Moment hierarchy for the spin-1/2 XYZ model on a bond-depleted face-centred cubic lattice, J = (0.5, −1, 0.5), η = 0.5, Δ = 0.4

Spins 1/2 with Pauli matrices X, Y, Z sit on an infinite face-centred cubic lattice with 2/9 of its bonds removed. Its 3D cell has three sites (A, B1, B2), and B1(−1,0,0) is B1 shifted by (−1,0,0) cells. Each cell's 14 bonds form three symmetry classes:
class 1, J₁ = 0.5: A–B1, A–B1(−1,0,0), A–B1(0,−1,0), A–B1(−1,−1,0), A–B2, A–B2(−1,0,0), A–B2(0,−1,0), A–B2(−1,−1,0) (making sheets)
class 2, J₂ = −1: B1–B2(0,0,1), B1–B2(1,0,1), B1–B2(0,1,1), B1–B2(1,1,1) (making sheets)
class 3, J₃ = 0.5: A–A(1,0,0), A–A(0,1,0) (making sheets)
H = Σ J (XᵢXⱼ + η YᵢYⱼ + Δ ZᵢZⱼ) counts each bond once, with η = 0.5 and Δ = 0.4. Bound the ground-state energy per site, e.

Bounds and proved ranges are rounded outwards (lower ends down, upper ends up). Gaps and percentages come from the printed numbers.

Let x₁, x₂, x₃ be the means of ⟨XX⟩ over each class, y₁, y₂, y₃ those of ⟨YY⟩ over each class and z₁, z₂, z₃ those of ⟨ZZ⟩ over each class. Then e = (4/3)x₁ − (4/3)x₂ + (1/3)x₃ + (2/3)y₁ − (2/3)y₂ + (1/6)y₃ + (8/15)z₁ − (8/15)z₂ + (2/15)z₃. One bond splits into blocks with ZZ = −1 and 1, with levels −0.95, 0.55, −0.05, 0.45 in classes 1 and 3; −1.1, 1.9, −0.9, 0.1 in class 2. Term by term, e ≥ −(10/3) × 0.95 − (4/3) × 1.1 > −4.6334.

Any state bounds e from above. These repeat a unit along the given cell vectors, perhaps with commuting or disjoint gates on top, so that interval arithmetic can evaluate them on the infinite lattice.
optimized unit | repeated by | e ≤
three unentangled spins | (1,0,0) (0,1,0) (0,0,1) | −2.3333
three spins with 14 commuting gates exp(−iθSᶻSᶻ), one a bond, in local axes | (1,0,0) (0,1,0) (0,0,1) | −2.3698
one 15-site cluster | (2,1,0) (1,2,1) (1,−2,0) | −2.3527
one 15-site cluster joined by three 4-site and one 3-site gate | (2,1,0) (1,2,1) (1,−2,0) | −2.3603

The matrix ⟨P†Q⟩ over any list of operators is positive semidefinite in every state. A ground state averaged over symmetries keeps its energy, so entries can be equated under translations and 16 point operations, and many vanish or coincide by spin symmetries and time reversal. Optimizing over the remaining entries, or moments, is a semidefinite program, whose dual certificate is verified in interval arithmetic. Lists are centred on A and B1, with 1 included, and reach is the sum of an operator's sites' distances from the centre, in bonds. For example, with A, B1, A(1,0,0), B2 as sites 0 to 3, the matrix's real part includes
P \ Q | X₀ | X₁ | X₂ | iZ₀Y₂ | iZ₀Y₃
X₀ | 1 | x₁ | x₃ | y₃ | y₁
X₁ | x₁ | 1 | x₁ | 0 | 0
X₂ | x₃ | x₁ | 1 | −z₃ | 0
iZ₀Y₂ | y₃ | 0 | −z₃ | 1 | y₁
iZ₀Y₃ | y₁ | 0 | 0 | y₁ | 1

rung | operators added (how many at each centre) | moments | e ≥ | relative gap to −2.3698 | seconds
1 | X, Y, Z to reach 1 (39+27); H's own bond strings to reach 1 (36+24) | 42 | −2.4296 | 2.5% | <0.1
2 | X, Y, Z to reach 3 (441+405); H's own bond strings to reach 2 (84+36) | 669 | −2.4135 | 1.8% | 3
3 | other Pauli strings on bonds to reach 2 (168+72) | 876 | −2.3767 | 0.29% | 4
4 | other Pauli strings on bonds to reach 3 (576+456) | 3168 | −2.3759 | 0.26% | 48

Starting from rung 3's −2.3767, each group of operators is either dropped or extended by one shell, and the extensions' gains were used to choose rung 4:
operators | e ≥ if dropped | next reach (how many) | moments | e ≥ if extended
X, Y, Z | −2.4086 | not run | – | –
H's own bond strings | −2.3778 | 3 (288+228) | 2565 | −2.3766
other Pauli strings on bonds | −2.4135 | 3 (576+456) | 3168 | −2.3759
Dropping other Pauli strings on bonds costs most, 0.0368 or 533% of that rung's gap. Of the extensions that were run, that of other Pauli strings on bonds gains most, 0.0008 or 12% of that rung's gap.

Rung 4 raises the −4.6334 found by hand to −2.3759, with a separate certificate that isn't printed. So −2.3759 ≤ e ≤ −2.3698, which is 0.0365 to 0.0426 below the unentangled state's −2.3333. Diagonalizing 15 sites with periods (2,−1,0) (1,2,0) (1,0,1) gives an uncertified −2.3786, which the lower bound rules out for the infinite lattice. Minimizing and maximizing a mean under rung 3 and e ≤ −2.3698 bounds it too.
symmetry-averaged mean | rung 4, uncertified | best trial state | proved range
x₁ | −0.973 | −0.982 | −0.991 to −0.937
x₂ | 0.981 | 0.986 | 0.958 to 0.994
x₃ | 0.953 | 0.972 | not run
y₁ | −0.070 | −0.059 | not run
y₂ | 0.018 | 0.010 | not run
y₃ | −0.003 | −0.002 | not run
z₁ | −0.069 | −0.059 | not run
z₂ | −0.010 | −0.010 | not run
z₃ | 0.014 | 0.015 | −0.064 to 0.081
XX on A–B2(0,0,1) (2 steps) | −0.970 | not run | −0.991 to −0.927
XX on A–A(1,1,0) (2 steps) | 0.962 | not run | 0.881 to 0.988
XX on A–A(0,0,1) (3 steps) | 0.958 | not run | 0.881 to 0.987
XX on A–B1(1,1,0) (3 steps) | −0.968 | not run | not run

At other values of Δ, rung 3 and a state with commuting gates, its repeating unit and angles chosen afresh for each row, give these bounds, beside some of the rung's uncertified means:
Δ | e ≥ | e ≤ | relative gap | z₁ | z₂ | z₃ | XX on A–B2(0,0,1)
−0.2 | −2.3841 | −2.3767 | 0.31% | −0.02 | −0.08 | 0.07 | −0.96
0 | −2.3702 | −2.3644 | 0.25% | −0.04 | −0.06 | 0.05 | −0.97
0.2 | −2.3677 | −2.3623 | 0.23% | −0.05 | −0.03 | 0.03 | −0.98
0.6 | −2.3991 | −2.3865 | 0.53% | −0.09 | 0.02 | −0.001 | −0.95
0.8 | −2.4403 | −2.4118 | 1.2% | −0.13 | 0.08 | −0.01 | −0.90
1.2 | −2.9326 | −2.8955 | 1.3% | −0.90 | 0.93 | 0.81 | −0.09